Two-mode Dicke model of 5 + 50 qubits

Qubits with Pauli matrices X, Y, Z form groups of N = 5 and 50, and Σₛ sums over group s. They couple to two untruncated modes through q = a + a†, q′ = b + b† and yₛ = ΣₛXᵢ/√Nₛ. In units of a's quantum,
H = a†a + 2.25b†b + 0.75Σ₁Zᵢ + Σ₂Zᵢ + 0.5qy₁ + 0.5qy₂ + 0.5q′y₂.
Enclose the ground energy E over all spin sectors, and ⟨q²⟩.

Bounds are rounded outwards (lower ones down, upper ones up), and product states' energies are rounded up. Gaps come from the printed numbers.

With |A|² = A†A, a†a = |a − a†|²/4 + q²/4 − 1/2, so the commuting coordinates x = (q, q′, y₁, y₂) have the potential xᵀKx/4, with K = [1, 0, 1, 1; 0, 2.25, 0, 1; 1, 0, 0, 0; 1, 1, 0, 0]. The qubits' splittings are Δ = 1.5, 2. If each group were an oscillator (Holstein–Primakoff), the squared frequencies would be the eigenvalues of diag(1, 2.25, 1.5, 2)(K + diag(0, 0, 1.5, 2)), so z⁴ − 12.3125z³ + 43.953125z² − 43.359375z − 10.96875 = 0 and z ≈ −0.207, 2.30, 3.36, 6.86. A negative root means that ⟨X⟩ = 0 is unstable at large N, so there is no estimate. A product state with ⟨X⟩ = 0.788, 0.357, and each mode in its best Gaussian state, gives E ≤ −54.315. Ritz's method on 18240 permutation-symmetric states about ⟨X⟩ = 0 gives E ≤ −54.526, a gain of C ≈ 0.211.

From below, subtract |A|²/4 for one operator A on each mode and each qubit, as if the ground state were a Gaussian in x.
For a: A = (a − a†) + 0.63q − 0.07q′ + 0.74y₁ + 0.46y₂. Its commutator leaves (0.63 − 1)/2 = −0.185.
For b: A = 1.5(b − b†) − 0.11q + 1.45q′ + 0.05y₁ + 0.4y₂. Its commutator leaves (2.175 − 2.25)/2 = −0.0375.
For a qubit of group 1: A = −icY + 1.57(X − y₁/√5) + (0.47q + 0.02q′ + 1.36y₁ − 0.09y₂)/√5. Its own X has the weight 1.57 + (1.36 − 1.57)/5 = 1.528, so c = 1.5/1.528 ≈ 0.98168 makes the commutator supply 0.75Z. In the sum over the group, Σ(X − y/√N)² = N − y² and its cross terms cancel, so the group costs 5(c² + 1.57²)/4 ≤ 4.286.
For a qubit of group 2: A = −icY + 1.47(X − y₂/√50) + (0.59q + 0.34q′ − 0.18y₁ + 1.32y₂)/√50. Its own X has the weight 1.47 + (1.32 − 1.47)/50 = 1.467, so c = 2/1.467 ≈ 1.36333, and the cost is 50(c² + 1.47²)/4 ≤ 50.245.
Let W's rows be the linear forms in x that end each A. What is left of K is
K + diag(0, 0, 1.57², 1.47²) − WᵀW = [0.022, −0.0064, 0.0063, 0.0177; −0.0064, 0.0266, 0.0133, 0.0052; 0.0063, 0.0133, 0.0328, −0.0004; 0.0177, 0.0052, −0.0004, 0.0388].
That is positive semidefinite, with the nonzero pivots 0.022, 0.025, 0.022, 0.014, so E ≥ −0.185 − 0.0375 − 4.286 − 50.245 = −54.7535.

With more digits, and with parts of W left out:
restriction | lower bound | gap/C | time
no x in the modes' A (adiabatic) | −55.941 | 6.7 | 10 ms
W diagonal | −57.038 | 12 | 10 ms
no q or q′ in the qubits' A | −55.092 | 2.7 | 20 ms
no y in the modes' A | −54.911 | 1.8 | 10 ms
no restriction | −54.690 | 0.78 | 20 ms

Re-optimized squares give H + 0.05q² ≥ −54.149 and H − 0.05q² ≥ −56.346. Subtracting E ≤ −54.526 and dividing shows 7.54 ≤ ⟨q²⟩ ≤ 36.4 in the ground state, where a's vacuum has 1.

With one thing changed, and C taken afresh in each row:
change | product state's ⟨X⟩ | its energy | oscillator estimate | E | gap/C
mode–qubit couplings × 0.25 | 0, 0 | −53.7500000 | −53.7654761 | [−53.7654673, −53.7654615] | 3.8e-4
× 0.5 | 0, 0 | −53.75000 | −53.81685 | [−53.81664, −53.81652] | 0.0018
× 0.75 | 0, 0 | −53.7500 | −53.9320 | [−53.9294, −53.9276] | 0.010
× 1.5 | 0.984, 0.87 | −74.020 | unstable | [−74.282, −74.075] | 3.8
× 2 | 0.996, 0.959 | −116.091 | unstable | [−116.269, −116.111] | 7.9
each N × 4 | 0.788, 0.357 | −217.261 | unstable | [−217.640, −217.459] | 0.91
each N × 20 | 0.788, 0.357 | −1086.306 | unstable | [−1086.686, −1086.503] | 0.93